Stark shift of CuOH at 20 kV/cm

Treat CuOH as a rigid rotor with principal axes a, b and c, ignoring nuclear spin. Its calculated dipole (B3LYP/def2-TZVPPD) is 3.75 D along the a axis and 1.08 D along the b axis. With no angular momentum about the field, a state is a function of the field's direction n = (x, y, z) in the frame (a, b, c). In GHz, with its rounded rotational constants, a coupling of 0.5034 per D·kV/cm and L = −i n×∇ on the unit sphere,

H = 661 L_x² + 11.46 L_y² + 11.26 L_z² − 37.8x − 10.9y.

Bound its lowest eigenvalue E, and how well 20 kV/cm orients the dipole. All claims are about this model, not about experiment.

Bounds, including derived ones and any figure marked "at least", are rounded outwards (lower ones down, upper ones up), and the field term's minimum is rounded down. Gaps and percentages come from the printed bounds.

The field term alone gives E ≥ −39.3402. To use the kinetic energy, take Barta's bound E ≥ min Hψ/ψ with ψ = exp(k·n). The linear part of this local energy is (22.72k_x − 37.8)x + (672.26k_y − 10.9)y, when k_z = 0, and the rest is −661(n×k)_x² − 11.46(n×k)_y² − 11.26(n×k)_z². Cancelling the linear part, with k ≈ (1.66, 0.0162, 0), proves E ≥ −31.9. The better choice k = (1, 0.016, 0) has

Hψ/ψ ≈ −15.08x − 0.144y − 0.003x² + 0.36xy − 11.26y² − 11.629z².

Add 11.63(x² + y² + z² − 1), which is zero, and complete the squares:

11.63(x + 0.01549y − 0.6485)² + 0.3672(y + 0.1223)² + 0.000784z² − 16.525.

Done in exact fractions, this gives E ≥ −16.53.

From above, k = (1.2, 0.02, 0) has |⟨n⟩| = coth 2|k| − 1/(2|k|) = 0.599976, with |k| = 1.20017, and energy (0.599976/1.20017)(11.36·1.2² + 336.13·0.02² − 37.8·1.2 − 10.9·0.02). Hence E ≤ −14.53.

For a convergent ladder, keep the spherical harmonics up to J, and within the rest replace the field term by its minimum, about −39.3402. That lowers H and leaves only shell J + 1 coupled; higher shells lie above 11.26(J + 2)(J + 3) − 39.3402. At J = 0 the coupled levels solve E = −37.8²/[3(−16.62 − E)] − 10.9²/[3(632.92 − E)], the rest of shell 1 lies at 633.12, and the bound is the least of all these.

J | lower | Ritz (upper) | gap/|E| | time
0 | −32 | 0 | 218% | 5 ms
1 | −15.9 | −13.2 | 18% | 4 ms
2 | −14.674 | −14.616 | 0.40% | 7 ms
3 | −14.65884 | −14.65831 | 0.0036% | 6 ms
4 | −14.658754 | −14.658751 | 2.0×10⁻⁵% | 6 ms
5 | −14.658754 | −14.658753 | 6.8×10⁻⁶% | 7 ms

So the exponentials miss E by 13% from below and 0.88% from above, and the ladder passes them at J = 1 and J = 2. Second-order perturbation theory, −(37.8²/22.72 + 10.9²/672.26)/3 = −21.02, is too low by at least 6.3. Harmonic libration about the field, with quanta 29.76 and 69.46, gives half their sum less 39.3402, or 10.27, too high by at least 24. Taken alone, the dipole along a gives [−14.615, −14.614] and the dipole along b gives [−0.058917, −0.058916]; their sum is too low by at least 0.014.

E is concave in the field, and its slope against the relative field is −√(37.8² + 10.9²)⟨cos⟩, for the angle between dipole and field. At 19.8 and 20.2 kV/cm it is at least −14.43056 and −14.88776, against at most −14.65875 midway. So (−14.43056 + 14.65875)/0.01 ≤ √(37.8² + 10.9²)⟨cos⟩ ≤ (−14.65875 + 14.88776)/0.01, and for CuOH ⟨cos⟩ lies in [0.5800, 0.5822]. The last Ritz state has ⟨n⟩ = (0.602, 0.008, 0), uncertified, for a dipole along (0.961, 0.277, 0). The next eigenvalue of this H, 22.72 above E without a field, lies in [28.66199, 28.66200] by the last row's matrices, which is 43.3207 to 43.3208 above it.

Gaps and ratios use the printed bounds unless stated. Intermediate decimals and uncertified values are each rounded from full precision. The comparisons with E use the table's best bounds, which are tighter than the worked exponentials'.